How many s, p, d and f electrons does Os³⁰⁺ have?

Os³⁰⁺ (palladium-like osmium) has 46 electrons and a fixed nucleus, with H = Σᵢ(−½∇ᵢ² − 76/rᵢ) + W (continuum, nonrelativistic, atomic units), where W sums 1/rᵢⱼ over 1035 pairs. Let n count the electrons with orbital angular momentum l. Bound ⟨n⟩ in an exact ground state, of energy E.

Bounds are rounded outwards (lower ones down, upper ones up). The gap and percentages come from the printed numbers.

The Hartree–Fock determinant [Kr] 4d¹⁰ ¹S gives E ≤ −15850. So for any number t, a lower bound L on H + tn gives, in the ground state, t⟨n⟩ ≥ L − E ≥ L + 15850. Smearing the 46 electrons to Gaussians of width s lowers their repulsion, and their difference from a screening charge (charges q shaped like exp(−r²/a²)) has a positive Coulomb energy. Dropping that square gives Onsager's inequality W ≥ Σᵢu(rᵢ) − D, with u(r) = maxₛ[Σq erf(r/√(a² + s²))/r − 1/(√(2π)s)] and D = ΣΣqq′/√(π(a² + a′²)). That leaves independent electrons, whose lowest levels we add up. At t = 0, (q, a) = (1.6, 0.019), (6, 0.054), (15.8, 0.14), (22.3, 0.36) gives D ≤ 4241.89 (the unrounded sum of self-energies near 53.8, 266, 711, 551 and cross terms near 189, 202, 112, 713, 415, 1029). At a few radii, with one term for each Gaussian and the smeared electron's self-energy last, adding the terms as rounded:

r | best s | u(r) | screened charge 76 − ru
0.01 | 0.013 | 74 + 121 + 127 + 70 − 31 = 361 | 72.4
0.02 | 0.016 | 60 + 115 + 126 + 70 − 25 = 346 | 69.1
0.05 | 0.025 | 31.2 + 91.8 + 120.4 + 69.3 − 16.0 = 296.7 | 61.2
0.1 | 0.039 | 16.0 + 58.0 + 105.8 + 67.8 − 10.2 = 237.4 | 52.3
0.2 | 0.067 | 8.0 + 30.0 + 73.6 + 62.5 − 6.0 = 168.1 | 42.4
0.5 | 0.16 | 3.20 + 12.00 + 31.57 + 41.36 − 2.49 = 85.64 | 33.2
1 | 0.40 | 1.60 + 6.00 + 15.79 + 22.11 − 1.00 = 44.50 | 31.5

Lower bounds on the filled levels of −½∇² − 76/r + u are 1s² −2543.28, 2s² −460.49, 2p⁶ −445.07, 3s² −139.75, 3p⁶ −132.43, 3d¹⁰ −118.53, 4s² −57.90, 4p⁶ −54.65, 4d¹⁰ −48.66, so E ≥ −11867.64 − 4241.89 ≥ −16110. That gap, 260 or 1.6% of the upper bound's size, gets divided by t, so t can't be small, while a large t distorts the atom.

The term tn shifts every level of one l by t, so t > 0 bounds the count from below and t < 0 from above. Each time the screening is refitted and the levels are refilled. An l that the determinant leaves empty is only lowered. The table has the best t of a round series, and, if that gives information, a smaller and a larger one.

l | t | L | count
s | 150 | −15278 | ≥ 3.8
s | 300 | −14678 | ≥ 3.9
s | 700 | −13623 | ≥ 3.1
s | −20 | −16275 | ≤ 21.3
s | −50 | −16648 | ≤ 16.0
s | −100 | −17755 | ≤ 19.1
p | 50 | −15428 | ≥ 8.4
p | 100 | −14867 | ≥ 9.8
p | 200 | −14267 | ≥ 7.9
p | −20 | −16472 | ≤ 31.1
p | −50 | −17263 | ≤ 28.3
p | −100 | −18763 | ≤ 29.2
d | 30 | −15732 | ≥ 3.9
d | 70 | −15332 | ≥ 7.4
d | 150 | −15111 | ≥ 4.9
d | −50 | −17272 | ≤ 28.5
d | −100 | −18672 | ≤ 28.3
d | −200 | −22043 | ≤ 31.0
f | −20 | −16256 | ≤ 20.3
f | −50 | −16746 | ≤ 18.0
f | −100 | −17652 | ≤ 18.1

With the s levels raised by 300, (q, a) = (1.7, 0.019), (5.5, 0.055), (14.5, 0.13), (24.4, 0.36) gives D ≤ 4204.27 and, per electron, the lower bounds 1s² −2245.82, 2p⁶ −447.09, 2s² −162.28, 3p⁶ −133.47, 3d¹⁰ −119.67, 4p⁶ −54.52, 4d¹⁰ −48.56, 4f⁴ −40.98, so H + tn ≥ −10472.90 − 4204.27 ≥ −14678. Compared with t = 0, the filling has 4 more in 4f, with 2 fewer in 3s and 2 fewer in 4s. Hence the s count is ≥ (−14678 + 15850)/300 ≥ 3.9.

With the p levels lowered by 50, (q, a) = (2.3, 0.022), (7.9, 0.067), (20.2, 0.18), (15.1, 0.72) gives D ≤ 3719.90 and, per electron, the lower bounds 1s² −2558.01, 2p⁶ −510.09, 2s² −475.42, 3p⁶ −195.76, 3s² −152.92, 3d¹⁰ −132.30, 4p⁶ −113.80, 5p⁶ −83.96, 6p⁶ −70.88, so H + tn ≥ −13542.64 − 3719.90 ≥ −17263. Compared with t = 0, the filling has 6 more in 5p and 6 more in 6p, with 2 fewer in 4s and 10 fewer in 4d. Hence the p count is ≤ (−17263 + 15850)/(−50) ≤ 28.3.

With the d levels lowered by 100, (q, a) = (2.1, 0.021), (8.6, 0.069), (19.5, 0.18), (15.5, 0.55) gives D ≤ 3975.00 and, per electron, the lower bounds 1s² −2552.01, 2s² −467.73, 2p⁶ −452.57, 3d¹⁰ −225.22, 4d¹⁰ −153.21, 3s² −146.31, 3p⁶ −139.07, 5d⁸ −128.81, so H + tn ≥ −14696.72 − 3975.00 ≥ −18672. Compared with t = 0, the filling has 8 more in 5d, with 2 fewer in 4s and 6 fewer in 4p. Hence the d count is ≤ (−18672 + 15850)/(−100) ≤ 28.3.

Taking the best rows, and that each count lies between 0 and 46:

l | determinant | certified
s | 2 + 2 + 2 + 2 | 3.9 to 16.0
p | 6 + 6 + 6 | 9.8 to 28.3
d | 10 + 10 | 7.4 to 28.3
f | 0 | 0.0 to 18.0

The lower bounds account for 21.1 of the 46 electrons, or 46%. The table shows a positive mean count for s, p and d, and leaves that open for f.